Two-electron density-matrix bounds for dichlorine monoxide (Cl₂O) with Cl1–O–Cl2 at 180°, (20e, 12o)

The model geometry is C2v, with these bond lengths in Å: each Cl–O 1.71. Angle: Cl1–O–Cl2 112°. From there the angle Cl1–O–Cl2 is set to 180°. H is the Coulomb Hamiltonian of 20 electrons in the 12 natural orbitals of a ¹A₁ CASSCF/cc-pVDZ solution, with 11 inner orbitals (5 a₁, 1 a₂, 1 b₁, 4 b₂) kept full. This finite model is defined by its integrals in double precision, and its lower bounds say nothing about the continuum.

Orbitals (C2v labels; main atomic weights):
1 (b₁): π(Cl–O); Cl 3p 72%, O 2p 28%
2 (a₂): nonbonding π; Cl 3p 100%
3 (a₁): π(Cl–O); Cl 3p 61%, O 2s 18%
4 (b₂): nonbonding π; Cl 3p 87%, Cl 3s 12%
5 (b₂): mainly s; Cl 3s 81%, Cl 3p 14%
6 (a₁): mainly s; Cl 3s 72%, Cl 3p 17%
7 (b₁): π*(Cl–O); O 2p 71%, Cl 3p 28%
8 (a₁): σ*(Cl–O); O 2s 43%, Cl 3p 24%, Cl 3s 21%
9 (b₂): σ(Cl–O); Cl 3p 50%, O 2p 48%
10 (a₁): nonbonding; O 2p 67%, Cl 3p 20%
11 (a₁): σ*(Cl–O); Cl 3p 69%, O 2s 15%
12 (b₂): σ*(Cl–O); Cl 3p 47%, O 2p 45%

The determinant Φ with occupations |222222222200⟩ lies at −993.6029 hartree. E is H's lowest singlet eigenvalue, in millihartree (mEh) from there, and −E will be called the correlation energy. How closely does each positivity condition bound E, and what does it forbid?

Energy bounds are rounded outwards (lower ones down, upper ones up). The gaps and percentages that follow come from the printed numbers, and are rounded down where marked ≥.

⟨H⟩ is linear in the one- and two-electron density matrices (the moments), so its minimum under conditions that every state obeys is a lower bound, here certified in interval arithmetic. The minimizing moments are called the optimum. With annihilators a, occupations n = a†a and their total N, ⟨B†B⟩ ≥ 0 for any linear combination B of monomials aa (D), a†a† (Q) or a†a (G). For aaa (T1) or a†aa (T2), the three-electron terms cancel in ⟨B†B + BB†⟩ ≥ 0. The moments are spin-invariant, and obey the sum rules ⟨X(N − 20)⟩ = ⟨XS_z⟩ = 0 for X = 1 or a†a. So the 20 electrons form 55 singlet and 135 triplet pairs, and the 4 holes 3 and 3. The 1,515 distinct moments fill blocks of these sizes.
operators | A₁ | A₂ | B₁ | B₂
D, Q, spin 0 | 29 | 13 | 14 | 22
D, Q, spin 1 | 17 | 13 | 14 | 22
G, spin 0 | 46 | 26 | 28 | 44
G, spin 1 | 46 | 26 | 28 | 44
T1, spin 1/2 | 161 | 125 | 126 | 160
T1, spin 3/2 | 53 | 57 | 52 | 58
T2, spin 1/2 | 488 | 376 | 380 | 484
T2, spin 3/2 | 214 | 182 | 178 | 218

H couples Φ by V = 190 mEh to a function with occupations |222222221111⟩ that lies Δ = 1289 above it, so those two alone reach about Δ/2 − √(V² + Δ²/4) = −27. Full CI (480 ¹A₁ functions) gives a state Ψ with the leading weights |222222222200⟩ 0.941, |222222221111⟩ 0.018, |222222222020⟩ 0.018, |222222220202⟩ 0.0071, |222222220220⟩ 0.0069, |222222211211⟩ 0.0012 and occupations 2.000, 1.999, 1.999, 1.999, 1.998, 1.998, 1.997, 1.997, 1.949, 1.942, 0.079, 0.042. Ψ proves E ≤ −74.9070 and is numerically exact, so a lower bound's gap to that is its own slack. Among cheaper upper bounds, CISD (76 functions) gives −71.6 and CISDT (251 functions) gives −73.19.

In the ladder, Pauli caps each spin orbital at one electron. An eigenvalue is the least value of a condition's mean square over B with coefficients of norm 1, and the last column has those below −10⁻⁵ of the next two conditions, at each optimum.
conditions | E ≥ | gap | gap over −E | seconds | eigenvalues
D | −35891 | 35816.093 | 47814% | 2.9 | Q −6.2, G −61
D+Pauli | −25770 | 25695.093 | 34303% | 1.9 | Q −1.0, G −17
DQ | −217.1 | 142.193 | 190% | 1.8 | G −0.35, T1 −0.17
DG | −154.7 | 79.793 | 107% | 2.6 | Q −0.23, T1 −0.17
DQG | −79.76 | 4.853 | 6.5% | 2.5 | T1 −0.0052, T2 −0.0092
DQG+T1 | −78.75 | 3.843 | 5.1% | 6.1 | T2 −0.0045
DQG+T2 | −75.0480 | 0.1410 | 0.19% | 57 | –
DQG+T1+T2 | −75.0480 | 0.1410 | 0.19% | 65 | –

D alone lets orbital 5 [mainly s] hold 5.74 electrons, and Pauli closes 28% of the D gap.

The D+Pauli optimum violates Q, for example on orbitals 9 [σ(Cl–O)] and 11 [σ*(Cl–O)]. For B = a†₉↑a†₁₁↑, B†B = (1−n₉↑)(1−n₁₁↑) = 1 − n₉↑ − n₁₁↑ + n₉↑n₁₁↑ has the mean 0.013 in Ψ, but −0.988 in that optimum. In all, Q closes 99.4% of the D+Pauli gap. Imposing this inequality alone gives E ≥ −25710, or 0.2% of the gain from Q. All of Q on these 2 orbitals gives E ≥ −25687, or 0.3% of that gain.

The DQ optimum violates G, for example on orbital 12 [σ*(Cl–O)]. For B = a†₁₂↑a₁₂↓, B†B = (1−n₁₂↑)n₁₂↓ = n₁₂↓ − n₁₂↑n₁₂↓ has the mean 0.011 in Ψ, but −0.034 in that optimum. In all, G closes 97% of the DQ gap. Imposing this inequality alone gives E ≥ −216.3, or 0.6% of the gain from G.

The DG optimum violates Q, for example on orbitals 7 [π*(Cl–O)] and 10 [nonbonding]. Take B₁ = a†₁₀↑a†₁₀↓ and B₂ = a†₇↑a†₇↓.
rounded mean of | Ψ | DG
B₁†B₁ = (1−n₁₀↑)(1−n₁₀↓) = 1 − n₁₀↑ − n₁₀↓ + n₁₀↑n₁₀↓ | 0.019 | −0.001
B₂†B₂ = (1−n₇↑)(1−n₇↓) = 1 − n₇↑ − n₇↓ + n₇↑n₇↓ | 0.001 | −0.002
B₁†B₂ = a₁₀↓a₁₀↑a†₇↑a†₇↓ = a†₇↑a†₇↓a₁₀↓a₁₀↑ | 0.005 | −0.056
The last column's −0.002 for B₂ is already impossible, and the cross term makes it worse. For B = B₁ + B₂, ⟨B†B⟩ = −0.001 − 0.002 − 2×0.056 = −0.115, against 0.030 in Ψ. In all, Q closes 94% of the DG gap. Imposing this 2×2 block alone gives E ≥ −153.7, or 1.3% of the gain from Q. All of Q on these 2 orbitals gives E ≥ −153.7, or 1.3% of that gain.

The DQG optimum violates T1, for example on orbitals 9 [σ(Cl–O)] and 11, 12 [σ*(Cl–O)]. Take B₁ = a₁₂↑a₁₁↓a₁₁↑ and B₂ = a₁₂↑a₉↓a₉↑ (braces are anticommutators).
rounded mean of | Ψ | DQG
{B₁†, B₁} = n₁₁↑n₁₁↓n₁₂↑ + (1−n₁₁↑)(1−n₁₁↓)(1−n₁₂↑) = 1 − n₁₁↑ − n₁₁↓ − n₁₂↑ + n₁₁↑n₁₁↓ + n₁₁↑n₁₂↑ + n₁₁↓n₁₂↑ | 0.9420 | 0.9427
{B₂†, B₂} = n₉↑n₉↓n₁₂↑ + (1−n₉↑)(1−n₉↓)(1−n₁₂↑) | 0.0094 | 0.0064
{B₁†, B₂} = [n₁₂↑ + (1−n₁₂↑)]a†₁₁↑a†₁₁↓a₉↓a₉↑ = a†₁₁↑a†₁₁↓a₉↓a₉↑ | −0.0813 | −0.0836
In the last column the cross term's size exceeds the Cauchy–Schwarz limit √(0.9427×0.0064) = 0.0777. For B = B₁ + 10B₂, ⟨B†B + BB†⟩ = 0.9427 + 100×0.0064 − 20×0.0836 = −0.0893, against 0.2560 in Ψ. In all, T1 closes 21% of the DQG gap. Imposing this 2×2 block alone gives E ≥ −79.74, or 2.0% of the gain from T1. All of T1 on these 3 orbitals gives E ≥ −79.73, or 3.0% of that gain.

The DQG optimum violates T2, for example on orbitals 9 [σ(Cl–O)], 10 [nonbonding] and 12 [σ*(Cl–O)]. Take B₁ = a†₉↓a₁₂↑a₁₀↑ and B₂ = a†₁₀↓a₁₂↑a₉↑.
rounded mean of | Ψ | DQG
{B₁†, B₁} = (1−n₉↓)n₁₀↑n₁₂↑ + n₉↓(1−n₁₀↑)(1−n₁₂↑) = n₉↓ − n₉↓n₁₀↑ − n₉↓n₁₂↑ + n₁₀↑n₁₂↑ | 0.0252 | 0.0317
{B₂†, B₂} = n₉↑(1−n₁₀↓)n₁₂↑ + (1−n₉↑)n₁₀↓(1−n₁₂↑) | 0.0077 | 0.0044
{B₁†, B₂} = −[n₁₂↑ + (1−n₁₂↑)]a†₁₀↑a†₁₀↓a₉↓a₉↑ = −a†₁₀↑a†₁₀↓a₉↓a₉↑ | −0.0129 | −0.0144
In the last column the cross term's size exceeds the Cauchy–Schwarz limit √(0.0317×0.0044) = 0.0118. For B = B₁ + 2B₂, ⟨B†B + BB†⟩ = 0.0317 + 4×0.0044 − 4×0.0144 = −0.0083, against 0.0044 in Ψ. In all, T2 closes 97% of the DQG gap. Imposing this 2×2 block alone gives E ≥ −79.69, or 1.5% of the gain from T2. All of T2 on these 3 orbitals gives E ≥ −79.03, or 15% of that gain.

The DQG+T1 optimum violates T2, for example on orbitals 9 [σ(Cl–O)] and 11, 12 [σ*(Cl–O)]. Take B₁ = a†₉↓a₁₂↑a₁₁↑ and B₂ = a†₁₁↓a₁₂↑a₉↑.
rounded mean of | Ψ | DQG+T1
{B₁†, B₁} = (1−n₉↓)n₁₁↑n₁₂↑ + n₉↓(1−n₁₁↑)(1−n₁₂↑) = n₉↓ − n₉↓n₁₁↑ − n₉↓n₁₂↑ + n₁₁↑n₁₂↑ | 0.9417 | 0.9411
{B₂†, B₂} = n₉↑(1−n₁₁↓)n₁₂↑ + (1−n₉↑)n₁₁↓(1−n₁₂↑) | 0.0088 | 0.0062
{B₁†, B₂} = −[n₁₂↑ + (1−n₁₂↑)]a†₁₁↑a†₁₁↓a₉↓a₉↑ = −a†₁₁↑a†₁₁↓a₉↓a₉↑ | 0.0813 | 0.0829
In the last column the cross term's size exceeds the Cauchy–Schwarz limit √(0.9411×0.0062) = 0.0764. For B = B₁ − 10B₂, ⟨B†B + BB†⟩ = 0.9411 + 100×0.0062 − 20×0.0829 = −0.0969, against 0.1957 in Ψ. In all, T2 closes 96% of the DQG+T1 gap. Imposing this 2×2 block alone gives E ≥ −78.66, or 2.4% of the gain from T2. All of T2 on these 3 orbitals gives E ≥ −78.58, or 4.6% of that gain.

The optima's moments, here and above, are uncertified. In this selection, n with no arrow counts both spins, and S is an orbital's spin.
rounded mean of | Ψ | DQG+T1+T2 | DQG+T1 | DQG | DQ
n₁ | 2.000 | 2.000 | 1.999 | 1.999 | 1.961
n₂ | 1.999 | 1.999 | 1.998 | 1.999 | 1.967
n₃ | 1.999 | 1.999 | 1.998 | 1.998 | 1.972
n₄ | 1.999 | 1.999 | 1.998 | 1.998 | 1.977
n₅ | 1.998 | 1.998 | 1.998 | 1.998 | 1.991
n₆ | 1.998 | 1.998 | 1.998 | 1.998 | 1.984
n₇ | 1.997 | 1.997 | 1.993 | 1.994 | 1.843
n₈ | 1.997 | 1.997 | 1.994 | 1.993 | 1.952
n₉ | 1.949 | 1.949 | 1.950 | 1.948 | 1.830
n₁₀ | 1.942 | 1.942 | 1.935 | 1.931 | 1.768
n₁₁ | 0.079 | 0.080 | 0.092 | 0.093 | 0.519
n₁₂ | 0.042 | 0.042 | 0.048 | 0.050 | 0.236
a†₁₁↑a†₁₁↓a₁₀↓a₁₀↑ | −0.131 | −0.131 | −0.140 | −0.147 | −0.251
a†₁₂↑a†₁₂↓a₉↓a₉↑ | −0.085 | −0.086 | −0.093 | −0.098 | −0.250
a†₁₁↑a†₁₁↓a₉↓a₉↑ | −0.081 | −0.081 | −0.083 | −0.084 | −0.031
S₁₁·S₁₂ | −0.012 | −0.012 | −0.010 | −0.008 | 0.009
S₉·S₁₀ | −0.011 | −0.011 | −0.010 | −0.010 | −0.008

So −75.0480 ≤ E ≤ −74.9070. CISD provably holds at least 71.6/79.76 ≥ 89.7% of the correlation energy by DQG, and 71.6/75.0480 ≥ 95.4% by DQG+T1+T2.